The 5dπ level of CB¹⁰⁺ at R = 4 bohr

An electron in ℝ³ has H = −½Δ − 6/r_A − 5/r_B in atomic units, with A and B fixed 4 apart. In ξ = (r_A+r_B)/4 and η = (r_B−r_A)/4, 5dπ has axial angular momentum m = 1, 2 nodes in ξ and one node in η. We enclose the 5dπ eigenvalue E.

Bounds are rounded outwards (lower ones down, upper ones up). Gaps and percentages come from the printed numbers, unless stated otherwise.

At R = 0 the level is the 5d state of charge 11, at −121/50. 4pπ and 5dπ never cross, so at large R they end at −9/8 (n = 4 on A) and −25/32 (n = 4 on B), 5dπ with parabolic numbers n₁ = 2, n₂ = 0.

With E = −(1/8)p², 2r_Ar_B(H−E) splits into
X = −∂(ξ²−1)∂ + 1/(ξ²−1) + p²(ξ²−1) − 44ξ on ξ > 1 and Y = −∂(1−η²)∂ + 1/(1−η²) + p²(1−η²) − 4η on |η| < 1.
Let α be X's third eigenvalue, and β Y's second. Both grow with p, and they cancel at the p of 5dπ. So any p and λ with α ≥ λ ≥ −β prove E ≥ −(1/8)p², and the reverse inequalities prove the reverse.

For a lower bound take p = 3.79 and λ = −14.5, and put ν = 44/2p = 2200/379 and x = 7.58(ξ−1). Expand in Laguerre functions, f = √x e^(−x/2) Σ cₖLₖ⁽¹⁾(x), whose squared norms go as the binomials C(k+1,1). X is the diagonal 15.16(k+1) − ν(ν−1) − 44, plus D†D with D = x d/dx + x/2 − 1821/379, minus 3.79/(x+15.16). D†D is a sum of squares that link neighbouring k. The last term is −1/4 plus more squares, since f²x/(x+15.16) is the minimum of (f−d)² + xd²/15.16 over a second series d with coefficients dₖ. Dropping the squares that reach k ≥ 4 can only lower X + 14.5. It leaves a diagonal tail ≥ 18.1 and this form, exact in the proof and rounded here:
−42.48c₀² − 54.64c₁² − 36.48c₂² + 12.00c₃² + (4.305c₀ + 2c₁)² + 2(3.305c₁ + 3c₂)² + 3(2.305c₂ + 4c₃)² + 0.25(c₀ − d₀)² + 0.5(c₁ − d₁)² + 0.75(c₂ − d₂)² + (c₃ − d₃)² + 0.03298(d₀ − d₁)² + 0.09894(d₁ − d₂)² + 0.1979(d₂ − d₃)².
Gaussian elimination, here and below on the exact form, gives the pivots 0.283 (d₀), −23.9 (c₀), 0.628 (d₁), −25.6 (c₁), 1.03 (d₂), 12.9 (c₂), 1.16 (d₃), 1.39 (c₃). Each negative one counts an eigenvalue under λ, and with 2 negative pivots, α ≥ −14.5.

On series Σ (2l+1)uₗPₗ⁽¹⁾(η) of associated Legendre functions, Y − 14.5 has the form Σ C(l+1,2)[(2l+1)(l²+l−18.5)uₗ² + 4(l+2)(uₗ−uₗ₊₁)² + 14.3641(l+2)(l+3)(uₗ−uₗ₊₂)²/(2l+3)]. Dropping the squares that reach l ≥ 6 leaves a tail ≥ 23.5 and this symmetric 5×5 band matrix:
l | diagonal | to l+1 | to l+2 | pivot
1 | −3.026 | −12 | −34.47 | −3.03
2 | −4.379 | −48 | −123.1 | 43.2
3 | 216.8 | −120 | −287.3 | 427
4 | 618.1 | −240 | – | 226
5 | 2425 | – | – | 2131
With one negative pivot, β ≥ 14.5 and E ≥ −(1/8)(3.79)² ≥ −1.796.

For an upper bound keep every square, but set the coefficients with k ≥ 4 or l ≥ 6 to zero, which can only raise α and β. At p = 3.74, λ = −15 and ν = 100/17, X + 15 gives
−43.01c₀² − 56.10c₁² − 39.27c₂² + 7.481c₃² + (4.382c₀ + 2c₁)² + 2(3.382c₁ + 3c₂)² + 3(2.382c₂ + 4c₃)² + 4(1.382c₃)² + 0.25(c₀ − d₀)² + 0.5(c₁ − d₁)² + 0.75(c₂ − d₂)² + (c₃ − d₃)² + 0.03342(d₀ − d₁)² + 0.1003(d₁ − d₂)² + 0.2005(d₂ − d₃)² + 0.3342d₃²,
with pivots 0.283 (d₀), −23.8 (c₀), 0.630 (d₁), −25.9 (c₁), 1.04 (d₂), 11.8 (c₂), 1.49 (d₃), −5.58 (c₃), so α < −15. Y − 15 gives Σ C(l+1,2)[(2l+1)(l²+l−19)uₗ² + 4(l+2)(uₗ−uₗ₊₁)² + 13.9876(l+2)(l+3)(uₗ−uₗ₊₂)²/(2l+3)]:
l | diagonal | to l+1 | to l+2 | pivot
1 | −5.430 | −12 | −33.57 | −5.43
2 | −15.11 | −48 | −119.9 | 11.4
3 | 187.3 | −120 | −279.8 | 335
4 | 1104 | −240 | – | −227
5 | 3659 | – | – | 3478
With 2 negative pivots, β < 15 and E < −1.748.

Keeping N Laguerre and L Legendre terms, and tuning p, gives these bounds on E. The spreads are the distances between the two bounds on α, and on β, at the true p.
N | L | α spread | β spread | lower | upper | gap/(−E) | time
0 | 0 | – | – | −2.95 | none | – | 10 ms
4 | 3 | 0.3 | 6 | −2.01 | −1.74 | 15% | 8 ms
4 | 5 | 0.3 | 0.3 | −1.783 | −1.758 | 1.4% | 10 ms
5 | 7 | 0.0005 | 0.002 | −1.76508 | −1.76496 | 0.0068% | 20 ms
6 | 9 | 2×10⁻⁶ | 7×10⁻⁶ | −1.76497818 | −1.76497786 | 1.8×10⁻⁵% | 10 ms
8 | 11 | 6×10⁻¹⁰ | 8×10⁻⁹ | −1.76497789655 | −1.76497789622 | 1.9×10⁻⁸% | 10 ms
The first row, with no squares, solves 12p + 22/p − 484/p² = 42.25. With long cuts but one whole group of squares omitted, the bound is −2.21 without p²(1−η²) (25% too low), −2.17 without D†D (23% too low), −2.00 without 4(1−η) (13% too low) and −1.7673 without the differences of the dₖ (0.13% too low).

Uncertified, the eigenfunctions of X and Y for 5dπ have ⟨ξ⟩ = 1.818, ⟨ξ²⟩ = 3.815, ⟨η⟩ = −0.470 and ⟨η²⟩ = 0.409. So ⟨1/r_A⟩ = (1/2)(1.818 − 0.470)/(3.815 − 0.409) = 0.198, ⟨1/r_B⟩ = (1/2)(1.818 + 0.470)/(3.815 − 0.409) = 0.336. Their unrounded values give ⟨−½Δ⟩ = 1.10 and, by the virial theorem, dE/dR = 0.17.

Changing the number of ξ nodes from 2, cuts that reach a gap of 0.01% before rounding give:
level | ξ, η nodes | p | N | L | E
3dπ | 0, 1 | 6.1 | 3 | 9 | [−4.6207, −4.6203]
4dπ | 1, 1 | 4.6 | 4 | 8 | [−2.6240, −2.6239]
5dπ | 2, 1 | 3.8 | 5 | 7 | [−1.7651, −1.7649]
6dπ | 3, 1 | 3.2 | 6 | 7 | [−1.2807, −1.2806]
7dπ | 4, 1 | 2.8 | 7 | 6 | [−0.97370, −0.97360]
Written as −121/(2(n−δ)²), their midpoints have the quantum defects δ ≈ −0.619, −0.802, −0.855, −0.873 and −0.883.